Bounds on ground-state correlations in the Kondo–Heisenberg model on the zigzag ladder at n = 1

Spin-½ electrons move on an infinite one-dimensional lattice. Each site i also has a localized spin ½, labelled i′. The bonds are of two types:
  α (first neighbours): j–(j+1), with t = 1, J′ = 0.5
  β (second neighbours): j–(j+2), with t = 0.5, J′ = 0.12
Each site has four bonds.

  H = Σ_bonds [−t T_ij + J′ S_i′·S_j′] + Σ_sites J_K S_i·S_i′,

with T_ij = Σ_σ (c†_iσ c_jσ + h.c.), n_i = n_i↑ + n_i↓ and S_i the spin at i. Here J_K = 2. There is n = 1 electron per site, and e is the ground-state energy per site. What can be proved about ⟨S_0·S_0′⟩ and ⟨T_02⟩ and about other local means, in any ground state averaged over the translations and point symmetries of H?

Bounds and proved ranges are rounded outwards (lower ends down, upper ends up). Percentages and ratios come from the printed numbers.

Averaging also over spin rotations changes none of the means bounded here. The state's expectation values (moments) have the given density, and obey four more kinds of constraint. Minimizing and maximizing a mean over all symmetric moments that do so is a semidefinite program, whose dual certifies the range.

Positivity: ⟨O†O⟩ ≥ 0 for every O on one bond, and for all linear combinations of the following. Operators are taken from windows: those of radius 0 and 1, counted in bonds, around the sites 0 1 2 hold 3 and 7 sites. The largest supplies c_i; {b_i, S_i′ c_i}. That of radius 0 supplies S_i; {n_i, n_i², S_i S_i′}; c_i c_i; c†_i c_j; c_i c_j; ñ_i c_j; S_i c_j; c†_i c_j c_j; S_i S_j; c†_i c_j c_k; ñ_i ñ_j c_k. Here a pair i, j is a bond; a triple i, j, k is any three connected sites; ñ_i = n_i − 1; b_iσ = (2n_i,−σ − 1)c_iσ. Adjoints and all spin components are included, and an index may be primed. These involve 376 moments and give e ≥ −2.0549.

Energy: a ground state lies below every trial state. Uncorrelated sites, filled at random so as to minimize just the on-site terms, have energy −1.5. A Fermi sea among frozen local spins (hardly any net spin) gives e ≤ −1.4978. Matrix-product states of bond dimension 16, 40 and 100 give e ≤ −1.9927, −1.9965 and −1.9970. So the moments' energy is held below −1.9970.

Stationarity: ⟨[H, O]⟩ = 0 for every number-conserving O. A search among O of low degree gave six independent equations with no new moments, raising the bound to −2.0547.

Stability: the state is a ground state of H − μN for some chemical potential μ, so ⟨O†[H − μN, O]⟩ ≥ 0. This is imposed for linear combinations of one-site operators from the window of radius 0. Since μ is unknown, they have to conserve N. For Hermitian O it is the sum rule ⟨[O, [H, O]]⟩ ≥ 0, and with d_i = n_i↑ n_i↓ and X_ij = Σ_σ (c†_iσ c_jσ + h.c.) n_i,−σ:
  O = n_0 gives 2⟨T_01⟩ + ⟨T_02⟩ ≥ 0;
  O = d_0 gives 2⟨X_01⟩ + ⟨X_02⟩ ≥ 0;
  O = Sᶻ_0 gives −(4/3)⟨S_0·S_0′⟩ + 0.5⟨T_01⟩ + 0.25⟨T_02⟩ ≥ 0.

The table has the proved ranges as constraints are added, and then as some are weakened again.
constraints | ⟨S_0·S_0′⟩ | ⟨T_02⟩ | seconds
single bonds and energy | −0.730 to 0.204 | −1.366 to 2.000 | 0.1
positivity and energy | −0.626 to −0.352 | 0.043 to 0.666 | 1
+ stationarity | −0.613 to −0.355 | 0.044 to 0.652 | 1
+ stability | −0.613 to −0.355 | 0.044 to 0.652 | 1
all four, with the mean-field ceiling −1.4978 | −0.687 to 0.014 | −0.514 to 1.230 | 1
no energy ceiling | −0.687 to 0.047 | −0.692 to 1.406 | 1
no energy ceiling and no stability | −0.708 to 0.250 | −1.415 to 1.415 | 0.8
For ⟨S_0·S_0′⟩, stationarity narrows the range by 5.8%. With no ceiling it is 2.8 times as wide, and there stability cuts 23% of the range. For ⟨T_02⟩, stationarity narrows the range by 2.4%. With no ceiling it is 3.5 times as wide, and there stability cuts 26% of the range.

With all constraints, and P_ij = c†_i↑ c†_i↓ c_j↓ c_j↑ + h.c., the proved ranges are these, beside uncertified values.
mean | bonds apart | proved range | best trial state | mean field
⟨d_0⟩ | 0 | 0.074 to 0.176 | 0.115 | 0.202
⟨T_02⟩ | 1 | 0.044 to 0.652 | 0.201 | 0.000
⟨T_01⟩ | 1 | 0.507 to 1.008 | 0.760 | 1.184
⟨S_0·S_0′⟩ | 0 | −0.613 to −0.355 | −0.518 | −0.109
⟨S_0′·S_1′⟩ | 1 | −0.363 to −0.077 | −0.205 | −0.250
⟨S_0′·S_2′⟩ | 1 | −0.336 to 0.200 | 0.019 | 0.250
⟨S_0·S_1⟩ | 1 | −0.180 to −0.013 | −0.105 | −0.179
⟨S_0·S_2⟩ | 1 | −0.158 to 0.101 | 0.004 | 0.050
⟨n_0 n_1⟩ | 1 | 0.819 to 0.999 | 0.906 | 0.825
⟨n_0 n_2⟩ | 1 | 0.848 to 1.103 | 0.985 | 0.990
⟨P_01⟩ | 1 | 0.010 to 0.159 | 0.089 | 0.175
⟨P_02⟩ | 1 | −0.093 to 0.124 | 0.003 | −0.010

The sign of the spin correlation is antiferromagnetic for ⟨S_0·S_0′⟩, ⟨S_0′·S_1′⟩ and ⟨S_0·S_1⟩, and left open for ⟨S_0′·S_2′⟩ and ⟨S_0·S_2⟩. The ranges exclude the mean-field value of ⟨d_0⟩, ⟨T_02⟩, ⟨T_01⟩, ⟨S_0·S_0′⟩, ⟨S_0′·S_2′⟩ and ⟨P_01⟩. The energy itself is known to 12% of the 0.4970 gained over the uncorrelated sites: −2.0547 ≤ e ≤ −1.9970.